One proton and four neutrons in the 0g9/2 shell with a Gaussian force: bounds on the lowest I = 5/2, T = 3/2 level

One proton and four neutrons occupy one j = 9/2 orbit, a finite basis of 20 states, as in the simplest model of ⁸⁵Nb on a ⁸⁰Zr core. In MeV,
H = −2 n₀ − 1.53 n₁ − 1.62 n₂ − 1.55 n₃ − 1.08 n₄ − 1.57 n₅ − 0.67 n₆ − 1.79 n₇ − 0.34 n₈ − 3.09 n₉,
where n_J counts the pairs of angular momentum J = 0, …, 9 (isospin 1 for even J, 0 for odd). The pair energies come, scaled and rounded, from an attraction ∝ exp(−r²/μ²) that acts only in even partial waves, with μ = 2 in units of the oscillator length. Bound E, the lowest of the nine levels with total spin I = 5/2 and isospin T = 3/2.

Bounds are rounded outwards (lower ones down, upper ones up), and the certificate's collected terms down. Gaps and percentages come from the printed numbers.

⟨H⟩ depends only on the mean n_J ≥ 0, so minimizing it under any conditions that every state obeys bounds E from below. There are 5·4/2 = 10 pairs, so E ≥ 10·(−3.09) = −30.9. Written as a sum over pairs, T² fixes Y = n₀ + n₂ + n₄ + n₆ + n₈ at T(T + 1)/2 + 3·5·3/8 = 15/2. Likewise I² fixes X = 2 n₁ + 6 n₂ + 12 n₃ + 20 n₄ + 30 n₅ + 42 n₆ + 56 n₇ + 72 n₈ + 90 n₉ at I(I + 1) + 5·3·j(j + 1) = 35/4 + 1485/4 = 380. These sum rules give −19.16, at n₀ = 385/72, n₈ = 155/72 and n₉ = 5/2.

The square of the rank-k multipole operator (k = 2, …, 9) can't be negative. Recoupled into pairs, it is G_k = 5 + 2 Σ R_k(J) n_J ≥ 0, with R_k(J) = −10(−1)^J{9/2 9/2 J; 9/2 9/2 k} (a 6j symbol). The isovector one (k ≥ 1) is G′_k = 15 + 2 (Σ_(J even) − 3 Σ_(J odd)) R_k(J) n_J ≥ 0. The SO(5) quasi-spin Casimir gives n₀ = [(5 − v)(21 − v)/4 + t(t + 1) − 15/4]/10 at seniority v and reduced isospin t. State counting allows (v, t) = (3, 3/2), (3, 1/2) and (5, 3/2), with n₀ = 9/10, 3/5 and 0, so n₀ ≤ 9/10.

Of these 18 inequalities the minimum violates seven. Each step imposes the violated one that raises the bound most. Only the closest runners-up are named, and bounds come from the unrounded minima.
1. G₉ = 5 − (92378 n₀ − 75582 n₁ + 50388 n₂ − 27132 n₃ + 11628 n₄ − 3876 n₅ + 969 n₆ − 171 n₇ + 19 n₈ − n₉)/46189 is −5.70 there. Imposing G₉ ≥ 0 gives E ≥ −17.14, at n₂ ≈ 4.06, n₄ ≈ 2.24, n₈ ≈ 1.19 and n₉ = 5/2. In its place, G′₁ (which was −6.0) would give −17.64, n₀ ≤ 9/10 would give −17.98 and G₃ (which was −6.3) would give −18.01.
2. G′₁ = 15 − (198 n₀ − 570 n₁ + 174 n₂ − 450 n₃ + 118 n₄ − 234 n₅ + 30 n₆ + 78 n₇ − 90 n₈ + 486 n₉)/99 is −6.0 there. Imposing G′₁ ≥ 0 gives E ≥ −16.34, at n₁ ≈ 0.4226, n₂ ≈ 5.194, n₄ ≈ 0.09597, n₈ ≈ 2.210 and n₉ ≈ 2.077.
3. G₃ = 5 − (6006 n₀ + 4550 n₁ + 2093 n₂ − 555 n₃ − 2429 n₄ − 2709 n₅ − 1120 n₆ + 1568 n₇ + 2940 n₈ − 1764 n₉)/3003 is −0.126 there. Imposing G₃ ≥ 0 gives E ≥ −16.32, at n₀ ≈ 0.166, n₁ ≈ 0.423, n₂ ≈ 4.84, n₄ ≈ 0.318, n₈ ≈ 2.18 and n₉ ≈ 2.08. In its place, G₆ (which was −0.18) would give −16.34.
Now all 18 hold. For a certificate, subtract the conditions with rounded multipliers, collect terms, and give all 10 pairs the lowest coefficient:
H ≥ H − 0.1217 G₉ − 0.2249 G′₁ − 0.1242 G₃ − 1.795 (Y − 15/2) − 0.008827 (X − 380)
≥ 12.2137 − 2.8534 n₀ − 2.8535 n₁ − 2.8534 n₂ − 2.7727 n₃ − 2.8533 n₄ − 2.4887 n₅ − 2.8114 n₆ − 2.0428 n₇ − 2.8534 n₈ − 2.8534 n₉
≥ 12.2137 − 10·2.8535 ≥ −16.33. The unrounded certificate, which isn't printed, proves the stronger −16.32.
Leaving out one group at a time, the linear program falls to −17.14 without the G′_k and to −16.60 without the odd-rank G_k, and can spare seniority or the even-rank G_k.

Trial states in this sector bound E from above. One of greatest G₂, with n_J ≈ 0.28, 0.36, 1.70, 0.70, 2.03, 0.36, 1.21, 0.09, 2.28, 0.99, gives E ≤ −12.51. The best I = 5/2, T = 3/2 vector in 134 determinants (50 ms), with n_J ≈ 0.47, 0.36, 1.99, 0.32, 1.16, 0.28, 2.34, 0.45, 1.54, 1.08, gives E ≤ −13.15. The best vector's excess of 3.18 MeV over −16.33 comes from the certificate's terms (multiplier times value in the unrounded state), led by 0.2249·8.41 for G′₁ (59%), 0.1242·3.15 for G₃ (12%), 0.8107·0.450 for n₇ (11%), 0.1217·2.35 for G₉ (9%) and 0.3648·0.282 for n₅ (3%). The other 6% is rounding and smaller terms.

For O of the form a†a†a† (T1) or a†a†a (T2), the three-body terms of O†O + OO† ≥ 0 cancel, which leaves 49 matrix conditions on the n_J, of size ≤ 10. Step 3 violates eleven, above all T2 at rank 15/2 and isospin 1/2. That one implies −22 n₀ + 47 n₁ − 47 n₂ + 36 n₃ + 77 n₄ + 43 n₅ + 11 n₆ + 27 n₇ + 4 n₈ + 33 n₉ ≥ 0, where step 3 has −109, and this cut alone gives −16.27. With all 49, a minimum (uncertified) has n_J ≈ 0.90, 0.52, 2.51, 0.19, 1.81, 0.00, 0.00, 0.00, 2.28, 1.79.
conditions | E ≥ | gap | time
sum rules | −19.16 | 292% | <1 ms
linear program | −16.32 | 154% | 4 ms
+ T1 | −16.32 | 154% | 30 ms
+ T2 | −15.23 | 101% | 70 ms
Gaps to the upper bound are shares of the 2.06 MeV of binding below −11.09, the mean energy of all T = 3/2 states. So −15.23 ≤ E ≤ −13.15 MeV, with the lower bound from the T2 row, whose own certificate isn't printed.

Nearby spins have these numbers of levels, two lower bounds and upper bound.
I | levels | linear program | + T1, T2 | E ≤
1/2 | 3 | −16.39 | −15.11 | −12.71
3/2 | 7 | −16.37 | −15.23 | −12.69
5/2 | 9 | −16.32 | −15.23 | −13.15
7/2 | 11 | −16.26 | −15.19 | −12.86
9/2 | 13 | −16.18 | −15.12 | −13.94
11/2 | 13 | −16.09 | −15.02 | −13.61
13/2 | 13 | −15.97 | −14.90 | −13.44
15/2 | 12 | −15.83 | −14.77 | −13.10
The lowest T = 3/2 level lies at or below −13.94. Run on all 17 possible spins, listed or not, the linear program leaves I ≤ 27/2 for it, the least bound among the rest being −13.53 at I = 29/2. Adding T1 and T2 leaves I ≤ 23/2, the least bound among the rest being −13.79 at I = 25/2.